Uncertainty principles compared for a three-term power-law potential in three dimensions

A particle in three dimensions has H = −∇² + V with V = r²/4 + 4r + 6/r² (ħ²/2m = 1). E₀ is its lowest energy with angular momentum ℓ = 2. Find which inequalities for the kinetic energy T bound E₀, and how well.

Bounds are rounded outwards (lower ones down, upper ones up). Gaps and percentages come from the rounded numbers as printed.

Writing ψ = r²Yf(r), with Y a spherical harmonic, makes f a radial function in 7 dimensions, with ∇²f = f″ + 6f′/r and weight r⁶.

The radial field r^q has divergence (q + 6)r^(q − 1), so Cauchy–Schwarz gives 4T⟨r^(2q)⟩ ≥ (q + 6)²⟨r^(q − 1)⟩². The power means ⟨r^k⟩^(1/k) grow with k.

Hardy, q = −1. T ≥ (25/4)⟨1/r²⟩, so H ≥ U = r²/4 + 4r + 49/(4r²), and
  r²(U − 117/10) = r⁴/4 + 4r³ − 117r²/10 + 49/4 = (r − 5/3)²(r²/4 + 29r/6 + 106/45) + (49/36)(r − 43/21)² ≥ 0
gives E₀ ≥ 117/10 = 11.7.

Coulomb, q = 0. With s = 1/⟨1/r⟩, T ≥ 9/s², while ⟨r²⟩ ≥ s², ⟨r⟩ ≥ s and ⟨1/r²⟩ ≥ 1/s². So ⟨H⟩ ≥ F = s²/4 + 4s + 15/s², and
  s²(F − 631/50) = s⁴/4 + 4s³ − 631s²/50 + 15 = (s − 9/5)²(s²/4 + 49s/10 + 21/100) + 4(s − 189/100)² + 39/1250 ≥ 0
gives E₀ ≥ 631/50 = 12.62.

Intermediate, q = 1/2. With s = ⟨r⟩, ⟨1/√r⟩² ≥ 1/s and T ≥ 169/(16s²), while ⟨r²⟩ ≥ s², ⟨r⟩ = s and ⟨1/r²⟩ ≥ 1/s². So ⟨H⟩ ≥ F = s²/4 + 4s + 265/(16s²), and
  s²(F − 261/20) = s⁴/4 + 4s³ − 261s²/20 + 265/16 = s(s − 11/6)²(s/4 + 59/12) + (331/80)(s − 2)² + 53s/2160 + 1/80 ≥ 0
gives E₀ ≥ 261/20 = 13.05.

Heisenberg, q = 1. With s = √⟨r²⟩, T ≥ 49/(4s²). But ⟨r⟩ ≤ s points the wrong way for 4r, so the minimum of s²/4 + 4s + 73/(4s²), about 13.55, is not shown to be a bound.

Upper bound. The mean energy of any trial state is at least E₀. The state f = r e^(−a²r²/2) has ⟨rⁿ⁺²⟩/⟨rⁿ⟩ = (n + 9)/(2a²) and ⟨r⟩ = 128/(35√π·a), and kinetic energy 39a²/14. So ⟨H⟩ = 39a²/14 + 9/(8a²) + 512/(35√π·a) + 12a²/7, which has a minimum near a = 1.05, and a = 21/20 gives E₀ ≤ 2457/800 + 50/49 + 2048/(147√π) + 189/100 < 13.842.

So 13.050 ≤ E₀ ≤ 13.842, a gap of 17% of the height above the bottom of the well (4.69). Numerically (uncertified) E₀ ≈ 13.8312. On the same scale the lower bounds 11.700, 12.620 and 13.050 miss it by 45%, 26% and 17%, and the upper by 0.23%.